Choosing moments to bound the energy of a seven-site cluster with 11 bonds in the Hubbard model

The seven sites have one orbital each, and the 11 bonds are 1–2–3–4–5–6, 1–3, 1–7, 2–7, 3–6, 3–7 and 5–7. The Hamiltonian is H = −t Σ hᵢⱼ + U Σ nᵢ↑nᵢ↓, where hᵢⱼ = Σσ (c†ᵢσ cⱼσ + h.c.) hops along a bond. Here t = 1 and U = 8, so energies are in units of t.

E₀ is the lowest energy of this finite lattice model with seven electrons. Which of 10 families of constraints raise a lower bound on it most cheaply?

Bounds are rounded outwards (lower ones down, upper ones up), and in the table of candidates, shares between 1.5% and 2% are rounded down. Unless stated otherwise, gaps and percentages come from the printed numbers.

The one-electron levels are −3.408, −1.318, 0 (twice), 1, 1.269 and 2.457, so seven free electrons leave an open shell, with three in the two orbitals at 0, at a total of −9.45. With the interaction, the best determinant found gives E₀ ≤ −2.1435, and a Lanczos vector of spin 1/2 over 1225 determinants gives E₀ ≤ −2.6605. Their difference, 0.5170, serves as the correlation energy.

A ground state chosen with total Sᶻ = ½ makes the matrix ⟨A†B⟩ positive semidefinite for A, B in any list of operators, and has ⟨A†(Σnᵢ − 7)⟩ = ⟨A†(Sᶻ − ½)⟩ = 0, so the least ⟨H⟩ under these conditions is a lower bound. The first list has 1, cᵢσ, nᵢ, nᵢ↑nᵢ↓, cᵢ↑cᵢ↓, the spins Sᵢ and their adjoints. Averaging over the four permutations of the sites that preserve H leaves 165 unknown moments, and the bound is −8.7287. No state has the optimal moments found. They make site 3 empty, single and double with probabilities p₀ = 0.000, p₁ = 1.000 and p₂ = 0.000, for which Cauchy–Schwarz limits √(⟨h₁₃⟩² + ⟨h₂₃⟩² + ⟨h₃₄⟩² + ⟨h₃₆⟩² + ⟨h₃₇⟩²) to √(8p₁)(√p₀ + √p₂) = 0.00, yet they have √(0.743² + 0.743² + 1.041² + 1.041² + 0.194²) = 1.82.

At site 1 the equations of motion are
  [c₁↑, H] = −c₂↑ − c₃↑ − c₇↑ + 8n₁↓c₁↑,
  [n₁↓c₁↑, H] = 8n₁↓c₁↑ − (n₁↓c₂↑ − S⁻₁c₂↓ + c†₂↓c₁↑c₁↓) − (n₁↓c₃↑ − S⁻₁c₃↓ + c†₃↓c₁↑c₁↓) − (n₁↓c₇↑ − S⁻₁c₇↓ + c†₇↓c₁↑c₁↓).
They suggest some of these 10 candidates, each taken together with adjoints, spin-rotated images and i ↔ j:
- Hubbard operators: nᵢ↓cᵢ↑ on the 7 sites
- bond hops: c†ᵢσ cⱼσ′ on the 11 bonds
- spin-dressed electrons: Sᶻᵢcⱼ↑ + S⁻ᵢcⱼ↓ on the 11 bonds
- charge-dressed electrons: nᵢcⱼ↑ on the 11 bonds
- pair-dressed holes: c†ⱼ↓cᵢ↑cᵢ↓ on the 11 bonds
- spin twists: Sᵢ×Sⱼ on the 11 bonds
- assisted hops: Σσ (nᵢ,−σ − ½)c†ᵢσ cⱼσ on the 11 bonds
- distant charge dressings: nᵢcₖ↑ on the 10 pairs i, k two bonds apart
- distant pair dressings: c†ₖ↓cᵢ↑cᵢ↓ on the 10 pairs i, k two bonds apart
- two-site density matrices: ρ ⪰ 0 on the 11 bonds

Each round tries every candidate left. The table gives the share of the remaining gap that it closes, and in brackets the moments that it adds. Of those that close at least 2% and a third of the round's largest share, the best per added moment is kept. A row ends when its family is kept. We stop after six rounds. Figures for sets whose bounds aren't printed use unrounded values.

candidate | round 1 | round 2 | round 3 | round 4 | round 5 | round 6
Hubbard operators | 79% (68)
bond hops | 76% (402) | 23% (376) | 12% (279) | 7% (383) | 6% (311) | 6% (263)
spin-dressed electrons | 0% (331) | 79% (375)
charge-dressed electrons | 64% (294) | 14% (326) | 9% (488) | 11% (488)
pair-dressed holes | 41% (266) | 6% (336) | 8% (508) | 9% (508) | 11% (614) | 11% (719)
spin twists | 0% (78) | 0% (78) | 23% (63)
assisted hops | 57% (395) | 20% (350) | 0.4% (326) | 1% (381) | 1% (298) | 1% (290)
distant charge dressings | 13% (206) | 1.5% (238) | 1.8% (462) | 2% (462) | 8% (388)
distant pair dressings | 4% (184) | 1% (238) | 2% (435) | 2% (435) | 7% (583) | 10% (593)
two-site density matrices | 46% (40) | 15% (0) | 5% (0) | 1% (0) | 1% (0) | 1% (0)

round | added | moments | largest block | seconds for the kept set | E₀ ≥ | gap/correlation energy
1 | Hubbard operators | 233 | 14 | 0.1 | −3.9053 | 241%
2 | spin-dressed electrons | 608 | 23 | 0.4 | −2.9187 | 50%
3 | spin twists | 671 | 23 | 0.5 | −2.8604 | 39%
4 | charge-dressed electrons | 1159 | 36 | 1.5 | −2.8389 | 35%
5 | distant charge dressings | 1547 | 40 | 4.6 | −2.8242 | 32%
6 | bond hops | 1810 | 46 | 7.2 | −2.8140 | 30%

The spin-dressed electrons work together with the Hubbard operators: they raise the bound by under 0.001 in round 1, but by 0.9866 in round 2. Once the Hubbard operators are in, the gain from bond hops falls from 4.640 to 0.284. Leaving one family out of the final set multiplies its gap by 1.74 (Hubbard operators), 5.1 (spin-dressed electrons), 1.24 (spin twists), 1.19 (charge-dressed electrons), 1.10 (distant charge dressings) and 1.07 (bond hops).

Here are some uncertified moments of the optima found, beside the symmetry-averaged trial state's. Spin correlations are left out where the energy needn't fix them yet.

moment | round 1 | round 2 | round 6 | trial state
⟨n₁⟩ | 1.005 | 0.999 | 0.997 | 0.986
⟨n₃⟩ | 0.995 | 1.004 | 1.002 | 1.008
⟨n₄⟩ | 0.998 | 1.000 | 1.002 | 1.003
⟨n₅⟩ | 0.998 | 0.999 | 1.002 | 1.004
⟨n₇⟩ | 1.002 | 0.998 | 0.999 | 1.009
⟨n₁↑n₁↓⟩ | 0.042 | 0.037 | 0.037 | 0.032
⟨n₃↑n₃↓⟩ | 0.062 | 0.059 | 0.057 | 0.054
⟨n₄↑n₄↓⟩ | 0.030 | 0.034 | 0.034 | 0.032
⟨n₅↑n₅↓⟩ | 0.049 | 0.046 | 0.048 | 0.045
⟨n₇↑n₇↓⟩ | 0.051 | 0.047 | 0.047 | 0.043
⟨h₁₂⟩ | 0.596 | 0.478 | 0.460 | 0.855
⟨h₁₃⟩ | 0.555 | 0.355 | 0.389 | 0.227
⟨h₁₇⟩ | 0.566 | 0.444 | 0.436 | 0.226
⟨h₃₄⟩ | 0.594 | 0.599 | 0.559 | 0.547
⟨h₃₇⟩ | 0.435 | 0.284 | 0.251 | 0.393
⟨S₁·S₂⟩ | – | −0.230 | −0.223 | −0.671
⟨S₁·S₃⟩ | – | −0.086 | −0.153 | −0.005
⟨S₁·S₇⟩ | – | −0.232 | −0.217 | −0.005
⟨S₃·S₄⟩ | – | −0.419 | −0.350 | −0.391

The mean occupations per one-electron orbital, each rounded on its own, are:

level | round 1 | round 2 | round 6 | trial state
−3.408 | 1.874 | 1.675 | 1.672 | 1.652
−1.318 | 1.528 | 1.480 | 1.460 | 1.407
0.000 | 1.035 | 1.058 | 1.053 | 1.037
1.000 | 0.707 | 0.760 | 0.767 | 0.559
1.269 | 0.574 | 0.643 | 0.627 | 0.932
2.457 | 0.247 | 0.326 | 0.368 | 0.376

With the multipliers checked in interval arithmetic, the families kept give −2.8140 ≤ E₀ ≤ −2.6605. For other values of U, here is the bracket with the first list and Hubbard operators, and the share of it that one more family closes.

U | −8 | −2 | 1 | 2 | 4 | 16
E₀ ≤ | −28.869 | −13.644 | −7.806 | −6.386 | −4.404 | −1.446
E₀ ≥ | −30.216 | −13.947 | −7.940 | −6.930 | −5.561 | −2.327
bond hops | 6% | 26% | 28% | 27% | 22% | 24%
spin-dressed electrons | 12% | 33% | 76% | 81% | 73% | 85%
charge-dressed electrons | 30% | 50% | 50% | 25% | 15% | 11%
pair-dressed holes | 26% | 44% | 21% | 13% | 7% | 5%
spin twists | 0% | 0% | 0% | 0% | 0% | 0%
assisted hops | 7% | 4% | 2% | 7% | 11% | 28%
distant charge dressings | 16% | 24% | 16% | 9% | 4% | 0.4%
distant pair dressings | 16% | 26% | 19% | 8% | 3% | 0.2%
two-site density matrices | 21% | 21% | 1% | 12% | 12% | 18%